A strict-correlation bound on the ground state of three electrons hopping on 9 sites of a face-centred cubic lattice

A finite lattice model has three spin-polarized electrons, at most one per site. With coordinates in units of 1/√2, the sites are A (1,2,0), B (2,0,1), C (3,1,1), D (0,2,1), E (2,2,1), F (1,3,1), G (2,1,2), H (1,2,2), J (3,2,2). The Coulomb pair energy 36/r is rounded to w = 36, 25, 21, 18, 16 at squared distances r² = 1, 2, 3, 4, 5. With n_i counting the particles on site i, the Hamiltonian is Ĥ = T + W, where W is the total repulsion and T hops with amplitude −t = −2 along the bonds AD, AE, AF, BC, BG, CE, CG, CJ, DF, DH, EF, EG, EH, EJ, FH, GH, GJ. E₀ is its lowest eigenvalue.

Bounds are rounded outwards (lower ones down, upper ones up). Gaps come from the printed numbers.

The pair energies are
   B  C  D  E  F  G  H  J
A 21 21 36 36 36 21 25 18
B    36 18 25 16 36 21 21
C       16 36 18 36 21 36
D          25 36 21 36 16
E             36 36 36 36
F                21 36 21
G                   36 36
H                      25

Upper bounds. Without hopping, the best configuration (list of occupied sites) is BDJ, with repulsion 18 + 21 + 16 = 55, so E₀ ≤ 55. A trial vector from diagonalizing 84 states gives E₀ ≤ 50.90, with ⟨n⟩ = A 0.12, B 0.97, C 0.05, D 0.61, E 0.03, F 0.23, G 0.03, H 0.03, J 0.93. Gaps are relative to the 4.10 that hopping gains.

Lower bounds. For any potential u, Ĥ = (T + Σ u_i n_i) + (W − Σ u_i n_i). The first part describes free fermions, and is at least the sum of its lowest filled levels, which are rounded down here. The second is classical, and is at least its minimum over the 84 configurations.
1. Take u = 0. The filled levels sum to −8.16 − 4.75 − 0.74 = −13.65. The classical minimum is 55, at BDJ. So E₀ ≥ 41.35 (gap 233%).
2. Take the mean field of the trial occupations, Σ_{j≠i} w_ij ⟨n_j⟩, rounded and shifted: u = (30, 0, 47, 7, 49, 24, 52, 39, 1). The filled levels sum to −0.21 + 0.76 + 6.39 = 6.94. The classical minimum is 78 − 129 = −51, at ACG. So E₀ ≥ −44.06 (gap 2316%).
3. Maximize over u, which is Kohn–Sham theory with the strictly correlated functional, and round: u = (5, 4, 8, 0, 15, 3, 15, 5, 2). The filled levels sum to −3.29 − 0.01 + 3.26 = −0.04. The classical minimum is 60 − 11 = 49, at ABJ (tied with ACH, BDE, BDJ, BFJ and CFG). So E₀ ≥ 48.96 (gap 47%).

Before u is rounded, mixtures of the free ground states and of the classical minima share one density, A 0.12, B 0.81, C 0.19, D 0.60, E 0.06, F 0.28, G 0.07, H 0.12, J 0.75 (uncertified). The gap of 1.94 has two sources: the trial vector lies 1.00 above step 3's sum of levels and 0.94 above its classical minimum. Eight of the vector's likeliest configurations are
configuration | repulsion W | Σu | W − Σu above its minimum | probability
BDJ | 18 + 21 + 16 = 55 | 6 | 0 | 0.546
BFJ | 16 + 21 + 21 = 58 | 9 | 0 | 0.211
ABJ | 21 + 18 + 21 = 60 | 11 | 0 | 0.106
BHJ | 21 + 21 + 25 = 67 | 11 | 7 | 0.030
BDE | 18 + 25 + 25 = 68 | 19 | 0 | 0.019
BCD | 36 + 18 + 16 = 70 | 12 | 9 | 0.014
CDJ | 16 + 36 + 16 = 68 | 10 | 9 | 0.014
BDG | 18 + 36 + 21 = 75 | 19 | 7 | 0.0092

Changing the hopping, with u optimized anew and each gap relative to that hopping's gain:
t | E₀ ≥, with u = 0 | E₀ ≥, best u | E₀ ≤ | gap
1 | 48.1 | 53.35 | 53.93 | 54%
2 | 41.3 | 48.96 | 50.90 | 47%
8 | 0.4 | 11.97 | 17.57 | 15%
20 | −81.4 | −68.08 | −61.41 | 5.7%
80 | −490.6 | −475.96 | −468.10 | 1.5%